Choosing N-representability conditions beyond P, Q and G: one C=C bond and one C–C σ bond of the molecule SC1C=C1

The molecule C₃H₄S (SMILES SC1C=C1, with its heavy atoms numbered from the left). Bond lengths in Å: C2–C3 1.49; C3–C4 1.30. We keep 6 electrons in 6 delocalized RHF/cc-pVDZ orbitals, named by their main parts, and freeze the other 32. Filled in the mean field: 1 = σ(C3–C4) + σ(C2–C3), 2 = σ(C3–C4) − σ(C2–C3), 3 = π(C3–C4). Empty: 4 = π*(C3–C4), 5 = σ*(C2–C3), 6 = σ*(C3–C4).

H = Σ h_pq E_pq + ½ Σ (pq|rs)(E_pq E_rs − δ_qr E_ps), where E_pq = a_p†a_q + b_p†b_q, and a and b annihilate up and down electrons. Our bounds are for this finite model, defined by these rounded integrals, with h_pq = h_qp, (pq|rs) = (qp|rs) = (rs|pq) and all others zero. Repulsion integrals under 12 were replaced by their mean field. All energies are in millihartree.
h11 = −3524, h22 = −2841, h33 = −2619, h44 = −2356, h55 = −2150, h66 = −2164, h12 = −107, h15 = 148, h16 = −205, h25 = −124, h26 = 66, h34 = −136, h56 = 1
(11|11) = 650, (11|22) = 534, (11|33) = 494, (11|44) = 490, (11|55) = 506, (11|66) = 628, (22|22) = 530, (22|33) = 418, (22|44) = 426, (22|55) = 522, (22|66) = 507, (33|33) = 459, (33|44) = 467, (33|55) = 402, (33|66) = 505, (44|44) = 505, (44|55) = 417, (44|66) = 525, (55|55) = 567, (55|66) = 485, (66|66) = 665
(12|12) = 128, (13|13) = 63, (14|14) = 25, (15|15) = 50, (16|16) = 115, (23|23) = 19, (24|24) = 14, (25|25) = 116, (26|26) = 44, (34|34) = 133, (36|36) = 30, (45|45) = 14, (46|46) = 43, (56|56) = 48
(11|12) = 49, (11|15) = −50, (11|16) = 49, (11|25) = 13, (11|26) = −23, (11|34) = 21, (22|12) = −23, (22|16) = 50, (22|25) = 18, (22|34) = 53, (22|56) = −17, (33|12) = 48, (33|15) = −41, (33|16) = 22, (33|25) = 26, (33|26) = −21, (33|56) = 16, (44|12) = 45, (44|15) = −48, (44|16) = 23, (44|25) = 44, (44|26) = −23, (44|56) = 22, (55|12) = −62, (55|16) = 60, (55|26) = 21, (55|34) = 69, (55|56) = −43, (66|12) = 81, (66|15) = −65, (66|16) = 45, (66|25) = 40, (66|26) = −28, (66|56) = 25
(12|15) = −28, (12|16) = −21, (12|25) = 30, (12|26) = −13, (12|34) = −33, (12|56) = 64, (13|14) = 12, (13|23) = 15, (13|24) = −13, (13|35) = −14, (13|46) = 47, (14|36) = 26, (15|25) = −42, (15|26) = 29, (16|25) = 63, (16|26) = 41, (16|34) = 91, (16|56) = −28, (23|46) = 13, (25|34) = 60, (25|56) = 22, (26|34) = 42, (34|56) = −25

How cheaply can we bound the energy E of the lowest singlet to within 0.2? The variational 2-RDM (two-electron reduced density matrix) lower bound, or bootstrap, is a semidefinite program. Its unknowns are the one- and two-body moments (expectation values), and it minimizes ⟨H⟩ under conditions that the true state meets. The moments that it finds, the minimizer, need not be those of any state. They can be taken real, and averaged over spin rotations and the changes of orbitals' signs that leave H unchanged. We start with the sum rules ⟨N⟩ = 6, ⟨E_pq N⟩ = 6⟨E_pq⟩ and ⟨S²⟩ = 0, and with ⟨O†O⟩ ≥ 0 for every O that removes two electrons (the P condition), adds two (Q) or moves one (G). At each step we try further conditions, going on to larger ones, up to a limit, if none gains much. We shortlist them by their results, and from that list keep the cheapest that meets the target, or else the cheapest that gains at least nine tenths as much as the best.

For orbital 1, say, α1 = a1†a1, β1 = b1†b1, α1′ = 1 − α1, n1 = E11, m1 = 2 − n1, S1 is its spin, and z1, s1 and d1 project on zero, single and double occupation. A configuration lists the number of electrons in each orbital. The upper bound comes from a trial state, here the lowest singlet eigenvector, at −11032.941. Its main configurations, with their weights rounded down, are 222000 95.1%, 220200 2.5%, 202020 0.53%, 121101 0.46%, 211110 0.41%, 211101 0.18%. Numbers are computed in floating point unless they are called proved. Proved bounds are rounded outwards. Unproved energies and gains can be off by 1 in their last digit, as we round them so that they add up. Working uses the printed numbers, an expectation value given without working uses the unrounded moments, and a 0 may be a small number rounded.

Step 1. P, Q and G give −11037.699, which leaves a gap of 4.758. We show a few of the moments, rounded, in units of 10⁻⁴. We mostly pick ones that differ a lot from the trial state's, or that a test below depends on.
moment | meaning | trial state | minimizer
d5 | σ*(C2–C3) doubly occupied | 73 | 88
z2 | orbital 2 empty | 61 | 94
m2n4 | holes in orbital 2 times electrons in π*(C3–C4) | 82 | 239
S2·S3 | spin correlation of orbital 2 and π(C3–C4) | −4 | 37
S3·S5 | spin correlation of π(C3–C4) and σ*(C2–C3) | 2 | −37
E61² | a pair from orbital 1 to σ*(C3–C4) | −752 | −949
E42E63 | electrons from orbital 2 to π*(C3–C4) and from π(C3–C4) to σ*(C3–C4) | 336 | 800
Against the trial state, the minimizer changes the terms of H that move no electrons by +5.57. Among the others, it saves most on moving a pair from orbital 1 to σ*(C3–C4) (−2.26), then two electrons from orbital 2 and π(C3–C4) to π*(C3–C4) and σ*(C3–C4) (−1.63), then a pair from orbital 2 to σ*(C2–C3) (−1.42).
With K = n4 + n5 + n6 electrons excited, ⟨K(K − 1)⟩/⟨K⟩ would be 1 for double excitations alone. It is 1.06 in the trial state and 1.66 in the minimizer, whose excitations come in larger bunches.

Erdahl's T1 condition is ⟨O†O + OO†⟩ ≥ 0 for any sum O of products of three annihilators. The three-body terms cancel. T2 is like T1, but for products of a creator followed by two annihilators. The negative eigenvalues of the whole T1 matrix, over spin orbitals, add up to −1208 in those units, with most weight on products of the orbitals 245 (9%), 235 (6%), 234 (6%) and 136 (6%). Those of T2 add up to −5950, led by 3†25 (4%), 4†34 (3%), 5†34 (3%) and 3†24 (3%).

To find the numbered tests, we scan thousands of simple inequalities at the minimizer, and pick a few that it breaks, favouring short ones with a large estimated gain. For contrast, we sometimes add one that it meets.

(1) Let T = S1 + S3 + S5, the spin of orbital 1, π(C3–C4) and σ*(C2–C3), and X = s3 − s1 − s5. If just 3 is singly occupied, X = 1 and a spin is left over, so T² ≥ ¾. Otherwise X ≤ 0. So T² ≥ ¾X.
⟨T² − ¾X⟩ = ⟨(3/2) s1 + (3/2) s5 + 2 S1·S3 + 2 S1·S5 + 2 S3·S5⟩ = (3/2)(56) + (3/2)(57) + 2(−35) + 2(4) + 2(−37) = 33.5, so it holds. The trial state gives 182.

(2) The spin of π(C3–C4) can couple to orbital 2 only while that holds one electron, and S2·S3 is −¾ in a singlet and ¼ in a triplet. So S2·S3 ≤ ¼ s2.
⟨¼ s2 − S2·S3⟩ = ¼(57) − 37 = −22.75, which is impossible. The trial state gives 28.1. Mixing in 22.75/50.85 ≈ 45% of the trial state would repair it, so alone it can close at most that much of the gap.

(3) The spin of σ*(C2–C3) can't pair fully with orbital 2 and π(C3–C4) at once. They have spin j ≤ 1, and its product with a spin ½ is at least −(j + 1)/2. So S5·(S2 + S3) ≥ −s5.
⟨s5 + S2·S5 + S3·S5⟩ = 57 + (−32) + (−37) = −12, which is impossible. The trial state gives 25.

Braces limit O to some orbitals. Three sets in braces give the orbitals for each of O's three factors. Doublet or quartet limits O to that spin. We can ask that a few orbitals have a positive reduced density matrix, with only the electron numbers and spins that the other orbitals can complete. Its higher moments are new unknowns, shared with any other condition on those orbitals.
A condition's cost is its number of Lagrange multipliers: one for an equation or inequality, and r(r + 1)/2 for each spin block with r rows, which makes 2034 for P, Q and G. Its least eigenvalue is that of its matrix at the current minimizer, in the moments' units, with a row for each distinct product of operators. Its gain is the rise in the bound when we add it and solve again. A density matrix has a row for each allowed state. Higher moments are chosen to make the least eigenvalue as large as possible, even where kept conditions share them.
To search for good orbitals for a type of condition, we estimate the gains of many choices, solve with up to three of the most promising, and list the best. Other candidates may just take the orbitals of a numbered test. In all we solve with 15 conditions, and list 9.
condition | cost | least eigenvalue | gain
(2) alone | 1 | – | 0.061
density matrix of {2,3} | 15 | −11 | 0.061
quartet T2 on {2,5,6} | 45 | −12 | 0.167
(3) for every choice of orbitals | 60 | – | 0.019
T2 on {1,2,5}†{3,4}{3,4} | 84 | −36 | 0.225
density matrix of {1,3,5} | 105 | −0.09 | 0.000
density matrix of {2,3,5} | 105 | −3.3 | 0.209
density matrices of {2,3,4} and {2,3,5} | 210 | −3.3 | 0.336
T1 on {1,2}{5,6}{1,4,6} | 246 | −22 | 1.137
We keep T1 on {1,2}{5,6}{1,4,6}, and the gap falls to 3.621.

Step 2.
moment | meaning | trial state | minimizer
m3n5 | holes in π(C3–C4) times electrons in σ*(C2–C3) | 60 | 204
n4n5 | electrons in π*(C3–C4) times electrons in σ*(C2–C3) | 59 | 212
E43² | a pair from π(C3–C4) to π*(C3–C4) | −3159 | −3247
E53² | a pair from π(C3–C4) to σ*(C2–C3) | 60 | 430
E51E62 | electrons from orbital 1 to σ*(C2–C3) and from orbital 2 to σ*(C3–C4) | −135 | −311
⟨K(K − 1)⟩/⟨K⟩ is 1.58, against 1.06 in the trial state.

The negative eigenvalues of T1 add up to −874, led by 235 (7%), 234 (6%), 345 (6%) and 245 (5%). Those of T2 add up to −4282, led by 3†25 (3%), 3†34 (3%), 2†34 (3%) and 4†35 (3%).

(4) This tests the amplitude for moving a pair from π(C3–C4) to π*(C3–C4) with the T2 operators u = b5†a3a4, v = b4†a3a5 and w = b3†a4a5, writing (u,v) for ⟨u†v + vu†⟩.
(u,u) = ⟨α3α4β5′ + α3′α4′β5⟩ = ⟨½ n4 − ¼ m3n4 + ¼ m3n5 − ¼ n4n5 + ⅓ S3·S4 + ⅓ S3·S5 + ⅓ S4·S5⟩ = ½(674) − ¼(1246) + ¼(204) − ¼(212) + ⅓(−59) + ⅓(−21) + ⅓(11) = 0.5
(v,v) = ⟨α3β4′α5 + α3′β4α5′⟩ = ⟨½ n5 + ¼ m3n4 − ¼ m3n5 − ¼ n4n5 + ⅓ S3·S4 + ⅓ S3·S5 + ⅓ S4·S5⟩ = ½(236) + ¼(1246) − ¼(204) − ¼(212) + ⅓(−59) + ⅓(−21) + ⅓(11) = 302.5
(w,w) = ⟨β3′α4α5 + β3α4′α5′⟩ = ⟨1 − ½ m3 − ½ n4 − ½ n5 + ¼ m3n4 + ¼ m3n5 + ¼ n4n5 + ⅓ S3·S4 + ⅓ S3·S5 + ⅓ S4·S5⟩ = 10000 − ½(676) − ½(674) − ½(236) + ¼(1246) + ¼(204) + ¼(212) + ⅓(−59) + ⅓(−21) + ⅓(11) = 9599.5
(u,v) = ⟨−a5†b5†b4a4⟩ = ⟨−½ E54²⟩ = −½(−20) = 10
(u,w) = ⟨a5†b5†b3a3⟩ = ⟨½ E53²⟩ = ½(430) = 215
(v,w) = ⟨−a4†b4†b3a3⟩ = ⟨−½ E43²⟩ = −½(−3247) = 1623.5
For O = 9u + 5v − w, (O,O) = 81(0.5) + 25(302.5) + 9599.5 + 90(10) − 18(215) − 10(1623.5) = −2002.5, which is impossible. The trial state gives 1915.

T2′ extends T2 by letting each of its two squares add its own single annihilators, on any of the same orbitals, to O. A triangle inequality says that the probabilities of an occupation pattern on three spin orbitals and of its opposite have a nonnegative sum.
We solve with 21 conditions, and list 10.
condition | cost | least eigenvalue | gain
quartet T2 on {3,4,5} | 45 | −19 | 0.072
T2 on {1,2,5,6}†{3,4}{3,4} | 146 | −31 | 0.154
T1 on {4,6}{1,2,3}{1,2,3} | 192 | −14 | 0.364
density matrices of {2,3,4} and {2,3,5} | 210 | −2.3 | 0.178
T1 on {1,2,5,6} | 220 | −16 | 0.443
T2 on {3,4,5}†{3,4}{4,5} | 276 | −19 | 0.073
all triangle inequalities | 440 | 0.03 | 0.000
T2′ on {2,3,4} | 606 | −32 | 0.109
quartet T2 on {1,2,3,4,5,6}†{2,4,5}{3,4,5} | 666 | −37 | 0.285
T1 on {2,3}{1,2,5}{2,4,5,6} | 735 | −30 | 0.700
We keep T1 on {2,3}{1,2,5}{2,4,5,6}, and the gap falls to 2.921.

Step 3.
moment | meaning | trial state | minimizer
m3n4 | holes in π(C3–C4) times electrons in π*(C3–C4) | 1150 | 1261
n4n5 | electrons in π*(C3–C4) times electrons in σ*(C2–C3) | 59 | 129
n5n6 | electrons in σ*(C2–C3) times electrons in σ*(C3–C4) | 23 | 92
E53² | a pair from π(C3–C4) to σ*(C2–C3) | 60 | 383
E51E62 | electrons from orbital 1 to σ*(C2–C3) and from orbital 2 to σ*(C3–C4) | −135 | −276
⟨K(K − 1)⟩/⟨K⟩ is 1.40, against 1.06 in the trial state.

The negative eigenvalues of T1 add up to −421, led by 334 (9%), 255 (6%), 225 (6%) and 146 (5%). Those of T2 add up to −2300, led by 3†25 (4%), 4†34 (4%), 5†34 (3%) and 4†25 (3%).

(5) This tests the amplitude for moving a pair from π(C3–C4) to π*(C3–C4) with the T2 operators u = b5†a3a4, v = b6†a3a4, w = b4†a3a5 and x = b3†a4a5.
(u,u) = ⟨α3α4β5′ + α3′α4′β5⟩ = ⟨½ n4 − ¼ m3n4 + ¼ m3n5 − ¼ n4n5 + ⅓ S3·S4 + ⅓ S3·S5 + ⅓ S4·S5⟩ = 6
(v,v) = ⟨α3α4β6′ + α3′α4′β6⟩ = ⟨½ n4 − ¼ m3n4 + ¼ m3n6 − ¼ n4n6 + ⅓ S3·S4 + ⅓ S3·S6 + ⅓ S4·S6⟩ = 2
(w,w) = ⟨α3β4′α5 + α3′β4α5′⟩ = ⟨½ n5 + ¼ m3n4 − ¼ m3n5 − ¼ n4n5 + ⅓ S3·S4 + ⅓ S3·S5 + ⅓ S4·S5⟩ = 344
(x,x) = ⟨β3′α4α5 + β3α4′α5′⟩ = ⟨1 − ½ m3 − ½ n4 − ½ n5 + ¼ m3n4 + ¼ m3n5 + ¼ n4n5 + ⅓ S3·S4 + ⅓ S3·S5 + ⅓ S4·S5⟩ = 9567
(u,v) = ⟨b6†b5α3′ − b6†b5α4⟩ = ⟨⅓ E65m3 − ⅓ E65n4 − ⅙ E63E35 − ⅙ E45E64⟩ = −1
(u,w) = ⟨−a5†b5†b4a4⟩ = ⟨−½ E54²⟩ = 9
(u,x) = ⟨a5†b5†b3a3⟩ = ⟨½ E53²⟩ = 191
(v,w) = ⟨−a5†b6†b4a4⟩ = ⟨−½ E54E64⟩ = 14
(v,x) = ⟨a5†b6†b3a3⟩ = ⟨½ E53E63⟩ = 114
(w,x) = ⟨−a4†b4†b3a3⟩ = ⟨−½ E43²⟩ = 1637
For O = 12u + 7v + 4w − x, (O,O) = 144(6) + 49(2) + 16(344) + 9567 + 168(−1) + 96(9) − 24(191) + 56(14) − 14(114) − 8(1637) = −1763, which is impossible. The trial state gives 2381.

We solve with 22 conditions, and list 11.
condition | cost | least eigenvalue | gain
(5) with any coefficients | 10 | −9.1 | 0.052
T2 on {1,2,5,6}†{3,4}{3,4} | 146 | −12 | 0.131
T1 on {1,2,5,6} | 220 | −9.8 | 0.454
density matrices of all pairs | 225 | −0.26 | 0.002
quartet T2 on {1,2,5,6} | 300 | −7.9 | 0.273
density matrices of {1,2,5}, {1,5,6} and {3,4,5} | 315 | −1.0 | 0.317
density matrices of {1,2,5}, {1,5,6}, {2,3,4} and {3,4,5} | 420 | −1.0 | 0.331
all triangle inequalities | 440 | −1.0 | 0.002
density matrix of {1,2,5,6} | 860 | −0.88 | 1.022
T1 on {1,2,3,5,6} | 875 | −15 | 0.700
T2′ on {1,3}†{1,2,3}{4,5,6} | 1347 | −4.8 | 0.286
We keep the density matrix of {1,2,5,6}, and the gap falls to 1.899.

Step 4. The unit is now 10⁻⁵.
moment | meaning | trial state | minimizer
m3n4 | holes in π(C3–C4) times electrons in π*(C3–C4) | 11498 | 12563
m3n5 | holes in π(C3–C4) times electrons in σ*(C2–C3) | 598 | 1228
n4n5 | electrons in π*(C3–C4) times electrons in σ*(C2–C3) | 593 | 1229
n4n6 | electrons in π*(C3–C4) times electrons in σ*(C3–C4) | 764 | 978
E43² | a pair from π(C3–C4) to π*(C3–C4) | −31586 | −33063
Against the trial state, the minimizer changes the terms of H that move no electrons by +3.38. Among the others, it saves most on moving a pair from π(C3–C4) to π*(C3–C4) (−1.96), then two electrons from orbital 2 and π(C3–C4) to π*(C3–C4) and σ*(C2–C3) (−0.71), then a pair from orbital 1 to σ*(C3–C4) (−0.70).
⟨K(K − 1)⟩/⟨K⟩ is 1.25, against 1.06 in the trial state.

The negative eigenvalues of T1 add up to −1759, led by 334 (10%), 146 (7%), 245 (7%) and 344 (5%). Those of T2 add up to −9885, led by 4†34 (7%), 3†34 (5%), 1†34 (3%) and 3†16 (3%).

(6) This tests the amplitude for moving two electrons from orbital 1 and π*(C3–C4) to π(C3–C4) and σ*(C3–C4) with the T2 operators u = a6†a3a4, v = b1†a3b3 and w = b4†a3b6.
(u,u) = ⟨α3α4α6′ + α3′α4′α6⟩ = ⟨½ n4 − ¼ m3n4 + ¼ m3n6 − ¼ n4n6 + ⅓ S3·S4 − ⅓ S3·S6 − ⅓ S4·S6⟩ = 63
(v,v) = ⟨β1′α3β3 + β1α3′β3′⟩ = ⟨½ m1 + z3 − ½ m1m3⟩ = 3104
(w,w) = ⟨α3β4′β6 + α3′β4β6′⟩ = ⟨½ n6 + ¼ m3n4 − ¼ m3n6 − ¼ n4n6 + ⅓ S3·S4 − ⅓ S3·S6 − ⅓ S4·S6⟩ = 3192
(u,v) = ⟨a6†b3†b1a4⟩ = ⟨⅓ E31E64 + ⅙ E61E34⟩ = −426
(u,w) = ⟨a6†b6†b4a4⟩ = ⟨½ E64²⟩ = 281
(v,w) = ⟨b1†b6†b4b3⟩ = ⟨⅙ E13E64 − ⅙ E63E14⟩ = −29
For O = 14u + 2v − w, (O,O) = 196(63) + 4(3104) + 3192 + 56(−426) − 28(281) − 4(−29) = −3652, which is impossible. The trial state gives 8023.

(7) W = 8 S3·S4 + 3 S4·S6 vanishes unless π*(C3–C4) has an unpaired electron. If only orbital 3 has one too, W ≥ −6, and if only 6 has, W ≥ −9/4. If both have, W is 11/4 in the quartet and −25/4 or ¾ in the doublets. So W ≥ −(25/4) s4.
⟨(25/4) s4 + 8 S3·S4 + 3 S4·S6⟩ = (25/4)(902) + 8(−618) + 3(−208) = 69.5, so it holds. The trial state gives 482.

Three-positivity is ⟨O†O⟩ ≥ 0 for every O with terms of degree one and three, with the three-body moments as new unknowns.
We solve with 21 conditions, and list 12.
condition | cost | least eigenvalue | gain
(7) for every choice of orbitals | 120 | – | 0.000
T2 on {1,4,6}†{3}{3,4,6} | 141 | −22 | 0.055
density matrices of all pairs | 225 | −5.4 | 0.030
density matrices of {2,3,4}, {3,4,5} and {3,4,6} | 315 | −3.8 | 0.160
T1 on {4,6}{1,3,4}{1,2,3,6} | 480 | −85 | 0.249
density matrix of {1,3,4,6} | 860 | −3.5 | 0.736
T1 on {1,2,3,5,6} | 875 | −16 | 0.071
three-positivity on {3,4,6} | 1094 | −22 | 0.098
quartet T2 on {1,2,3,4,6} | 1275 | −64 | 0.375
T2 on {1,3,4,6}†{3,4}{1,3,4,6} | 1386 | −55 | 0.227
all of T1 | 2695 | −134 | 0.835
T2 on {1,2,4,6}†{3,4,6}{1,2,3,4,6} | 4236 | −64 | 0.353
The last addition has raised the gain of the density matrices of all pairs from 0.002 to 0.030. We keep all of T1, and the gap falls to 1.064.

Step 5. The unit is now 10⁻⁴.
moment | meaning | trial state | minimizer
m3 | holes in π(C3–C4) | 633 | 655
n4 | electrons in π*(C3–C4) | 633 | 656
m3n4 | holes in π(C3–C4) times electrons in π*(C3–C4) | 1150 | 1196
E43² | a pair from π(C3–C4) to π*(C3–C4) | −3159 | −3234
E52E43 | electrons from orbital 2 to σ*(C2–C3) and from π(C3–C4) to π*(C3–C4) | −1305 | −1362

The negative eigenvalues of T2 add up to −130, led by 4†34 (15%), 3†34 (11%), 4†36 (5%) and 3†14 (4%).

We solve with 8 conditions, and list 7.
condition | cost | least eigenvalue | gain
all triangle inequalities | 440 | 0.49 | 0.000
density matrices of {1,2,3,4} and {1,3,4,6} | 1720 | −0.08 | 0.144
T2′ on {1,2,3,5,6}†{4,5,6}{4,5,6} | 1773 | −5.9 | 0.287
quartet T2 | 4095 | −1.1 | 0.031
T2′ on {2,3,4,5,6} | 10455 | −2.6 | 0.062
all of T2 | 27531 | −11 | 0.924
all of T2′ | 30201 | −21 | 0.924
We keep all of T2, and the gap falls to 0.140.

These five additions cost 32067, and meet the target. Leaving out each addition in turn would lose 0.000, 0.000, 0.004, 0.000 and 0.924. So all of T1, the costliest that the target can spare, could now be dropped, which would save 2695 and leave a gap of 0.140. For comparison, P, Q and G would leave 1.209 with all of T1 at a cost of 2695, or 0.144 with all of T2′ at a cost of 30201.

For the conditions that we kept, the Lagrange multipliers write H as a constant plus terms with nonnegative expectation values (a sum-of-squares certificate, too long to print). Rounding them and the trial state, checking in exact arithmetic and rounding the result outwards proves −11033.081 ≤ E ≤ −11032.941.
Evaluating the certificate in the trial state shows where the remaining gap is, rounded so as to add up: 0.001 in Q, 0.050 in G, 0.006 in the density matrix of {1,2,5,6}, 0.002 in all of T1 and 0.081 in all of T2. The other conditions have under 0.001 each.